Free energy of a mixed-spin Heisenberg cluster of six sites

Quantum spins a, d of size 2 and b, c, e, f of size 1 have H = ΣJ S·S′ = a·b + a·e + a·f + c·d + d·e + d·f − (a·d + b·c + b·f). With ħ and Boltzmann's constant 1, bound F = −T ln Z at T = 3.

Bounds are rounded outwards (lower ones down, upper ones up), and the gaps between them come from the printed numbers.

There are 5² × 3⁴ = 2025 states. With X = S(S + 1) = 6 and 2, the means mₙ of Hⁿ over them are m₁ = 0, m₂ = ΣJ²XX′/3 = (6×2×6 + 6² + 2×2²)/3 = 116/3 and, with three triangles, abf, ade and adf, m₃ = (2/3)ΣΠ(JX) − ΣJ³XX′/6 = (2/3)(−24 − 2×72) − 28/6 = −350/3. Exact integer traces give the next ones as 198664/45, −320450/9, 38138512/45, −1465606366/135.

Adding angular momenta, a·(b + e + f) ≥ −8, −a·d ≥ −4, −b·(c + f) ≥ −2 and d·(c + e + f) ≥ −8, so H ≥ −22. Likewise a·(b + e + f) ≤ 6, −a·d ≤ 6, −b·(c + f) ≤ 3 and d·(c + e + f) ≤ 6, so H ≤ 21.

Z/2025 is the mean over the spectrum of φ(x) = exp(−(1/3)x), whose derivatives alternate in sign. A Gauss, Radau or Lobatto rule replaces the spectrum by a few weighted nodes with the same first K moments. It fixes none, one or both of those two ends as nodes, and the others are the roots of an orthogonal polynomial. By Hermite's remainder it overestimates Z if it has a node at −22, and otherwise underestimates it.
K = 2: Radau gives (29/392) φ(−22) + (363/392) φ(58/33) ≈ 113.22 + 0.52, so F ≥ −37.042.
   Radau gives 0.91939 φ(−116/63) + (116/1439) φ(21) ≈ 1.6984 + 0.0001, so F ≤ −24.429.
K = 3: Lobatto gives 0.04459 φ(−22) + 0.9167 φ(117/635) + 0.03867 φ(21) ≈ 68.24 + 0.86 + 4×10⁻⁵, so F ≥ −35.547.
   Gauss, from the roots of 174x² + 525x − 6728, gives 0.38211 φ(−7.9073) + 0.6179 φ(4.890) ≈ 5.332 + 0.121, so F ≤ −27.928.
K = 4: Radau, from the roots of 494535x² − 414336x − 15771259, gives 0.01440 φ(−22) + 0.5013 φ(−5.244) + 0.4843 φ(6.082) ≈ 22.04 + 2.88 + 0.06, so F ≥ −32.495.
   Radau, from the roots of x² + 6.012x − 33.15, gives 0.28253 φ(−9.5011) + 0.7071 φ(3.489) + 0.01032 φ(21) ≈ 6.706 + 0.221 + 9×10⁻⁶, so F ≤ −28.646.
K = 5: Lobatto, from the roots of x² + 1.86021x − 32.3882, gives 0.0099995 φ(−22) + 0.40288 φ(−6.6967) + 0.5823 φ(4.836) + 0.004851 φ(21) ≈ 15.304 + 3.755 + 0.116 + 4×10⁻⁶, so F ≥ −31.701.
   Gauss, from the roots of x³ + 6.9224x² − 93.288x − 151.00, gives 0.11180 φ(−13.145) + 0.58472 φ(−1.4894) + 0.3035 φ(7.712) ≈ 8.941 + 0.961 + 0.023, so F ≤ −29.725.
K = 6: Radau, from the roots of x³ + 1.266x² − 88.55x + 29.40, gives 0.004756 φ(−22) + 0.19275 φ(−10.216) + 0.5845 φ(0.3340) + 0.2180 φ(8.616) ≈ 7.28 + 5.81 + 0.52 + 0.01, so F ≥ −30.675.
   Radau, from the roots of x³ + 10.5986x² − 71.1880x − 272.876, gives 0.0802791 φ(−14.2504) + 0.51884 φ(−2.916) + 0.39921 φ(6.567) + 0.0016659 φ(21) ≈ 9.280 + 1.371 + 0.045 + 2×10⁻⁶, so F ≤ −29.949.

Twenty traces took 2 s. Gaps are relative to −T ln 2025 − F, which is 7.45 at the last row's midpoint, and some odd K are skipped.
K | F ≥ | F ≤ | gap
6 | −30.675 | −29.949 | 9.7%
7 | −30.493 | −30.202 | 3.9%
8 | −30.329 | −30.244 | 1.1%
9 | −30.308 | −30.280 | 0.38%
10 | −30.2915 | −30.2850 | 0.087%
12 | −30.28875 | −30.28840 | 0.0047%
14 | −30.288597 | −30.288583 | 0.00019%
15 | −30.2885928 | −30.2885902 | 3.5×10⁻⁵%
For the lower bound at K = 6, the bond-by-bond floor −24 gives −30.888, and the floor −21.23 from a certified diagonalization gives −30.602.

The susceptibility has χT = tr M²e^(−H/T)/Z, with M = ΣSᶻ. The same rules bound that trace, on the spectrum weighted by M², and it is divided by the opposite bound on Z. The mean of M² over all states is ΣX/3 = 20/3, that of M²H is (2/9)ΣJXX′ = 56/9, and higher powers of H give 5588/27, 344/45, 469028/27, −7778344/135. With K = 12:
T | F ≥ | F ≤ | χT ≥ | χT ≤
12 | −93.100 | −93.099 | 5.972 | 5.973
6 | −49.355 | −49.354 | 4.994 | 4.995
3 | −30.289 | −30.288 | 3.080 | 3.082
3/2 | −23.82 | −23.76 | 1.33 | 1.47
3/4 | −22.32 | −21.66 | 0.20 | 2.32